Diffusion coefficient of an exclusion process whose hops depend on four neighbours

Each site of an infinite chain is empty (0) or holds a particle (1). Strings of adjacent sites change at these rates:
001000 ⇌ 000100: 3 both ways
001001 ⇌ 000101: 5 both ways
001010 ⇌ 000110: 5 both ways
001011 ⇌ 000111: 1 both ways
011000 ⇌ 010100: 5 both ways
011001 ⇌ 010101: 2 both ways
011010 ⇌ 010110: 2 both ways
011011 ⇌ 010111: 2 both ways
101000 ⇌ 100100: 5 both ways
101001 ⇌ 100101: 2 both ways
101010 ⇌ 100110: 2 both ways
101011 ⇌ 100111: 2 both ways
111000 ⇌ 110100: 1 both ways
111001 ⇌ 110101: 2 both ways
111010 ⇌ 110110: 2 both ways
111011 ⇌ 110111: 5 both ways
In equilibrium the sites are independent, and 0, 1 have probabilities 1/2, 1/2. Particles are conserved, so there is no gap: if nothing else is conserved, hydrodynamics predicts that a wave of small wave number k relaxes at the rate Dk². Bound the Green–Kubo coefficient D.

Bounds are rounded outwards (lower ones down, upper ones up). Percentages come from the printed bounds, and the one after “at least” is rounded down.

The density is 1/2, and the particle number's variance per site is χ = 1/4. By the Varadhan–Spohn formula, Dχ is the infimum of ΣPc(d + δG)². The sum is over the forward moves, of probability P, rate c and particle displacement d, and δG is the change in any weighted count G of local patterns. G = 0 gives Dχ ≤ (1/64)(3) + (1/64)(5) + (1/64)(5) + (1/64) + (1/64)(5) + (1/64)(2) + (1/64)(2) + (1/64)(2) + (1/64)(5) + (1/64)(2) + (1/64)(2) + (1/64)(2) + (1/64) + (1/64)(2) + (1/64)(2) + (1/64)(5) = 23/32, so D ≤ 23/8.

Upper bounds. Let N count a pattern, with * for any site. Scaling one count optimally removes b²/A, where b = ΣPc·d·δG and A = ΣPc·δG². For G = N(1*111) − N(111*1), the flux Pc splits by (d, δG) as (1, −1): 15/256, (1, 0): 551/1024, (1, 1): 59/512, (1, 2): 7/1024. The distinct gains from a pattern of up to 5 sites that contains no 0, alone or less its mirror image:
G | b | A | D ≤
N(1*11) | 1/64 | 31/128 | 2.871
N(1**11) | 3/128 | 99/256 | 2.870
N(1*111) | 9/256 | 19/128 | 2.842
N(1*11) − N(11*1) | 1/32 | 3/8 | 2.865
N(1**11) − N(11**1) | 3/64 | 87/256 | 2.850
N(1*111) − N(111*1) | 9/128 | 103/512 | 2.777
Together, N(1*111) − N(111*1) and N(1*11) − N(11*1) have A = [[103,64], [64,192]]/512 and b = (9/128, 1/32). The weights −A⁻¹b = (−92/245, 41/980) remove b·A⁻¹b, and give D ≤ 2.775.

Lower bounds. Take other reversible rates a, of either sign, on the same moves, such that forward minus backward rates in a window equal h(window less its last site) − h(window less its first). Then ΣPa·δG = 0 for every G, and Cauchy–Schwarz gives Dχ ≥ (ΣPad)²/Σ(Pa²/c).
With each rule padded to 6 sites, take a = 7 for 001000→000100, 6 for 001001→000101, 6 for 001010→000110, 5 for 001011→000111, 6 for 011000→010100, 5 for 011001→010101, 5 for 011010→010110, 4 for 011011→010111, 6 for 101000→100100, 5 for 101001→100101, 5 for 101010→100110, 4 for 101011→100111, 5 for 111000→110100, 4 for 111001→110101, 4 for 111010→110110, 3 for 111011→110111. Then h = 7[**1**] − [**1*1] − [**11*] + [*1**1] − [*11**] + [1**1*] − [1*1**], where brackets test a pattern. So Dχ ≥ (5/4)²/(671/240), and D ≥ 2.235.

Optimizing over all patterns, or all such rates, within a window:
sites | independent choices of a | D ≥ | D ≤ | seconds
2 | – | – | 2.875 | <0.01
3 | – | – | 2.875 | <0.01
4 | – | – | 2.865 | <0.01
5 | – | – | 2.775 | 0.01
6 | 4 | 2.236 | 2.610 | 0.02
7 | – | – | 2.583 | 0.2
8 | 10 | 2.314 | 2.572 | 0.7
10 | 32 | 2.404 | – | 1

So 2.404 ≤ D ≤ 2.572, a width of 6.5% of the upper bound. The uncorrelated estimate G = 0 is too high by at least 11%. With the same rates at other densities (a on 8 sites, G on 7):
density | bound from G = 0 | D ≥ | D ≤
1/10 | 3.515 | 3.401 | 3.463
1/4 | 3.524 | 3.171 | 3.351
3/4 | 3.024 | 2.698 | 2.840
9/10 | 3.963 | 3.883 | 3.920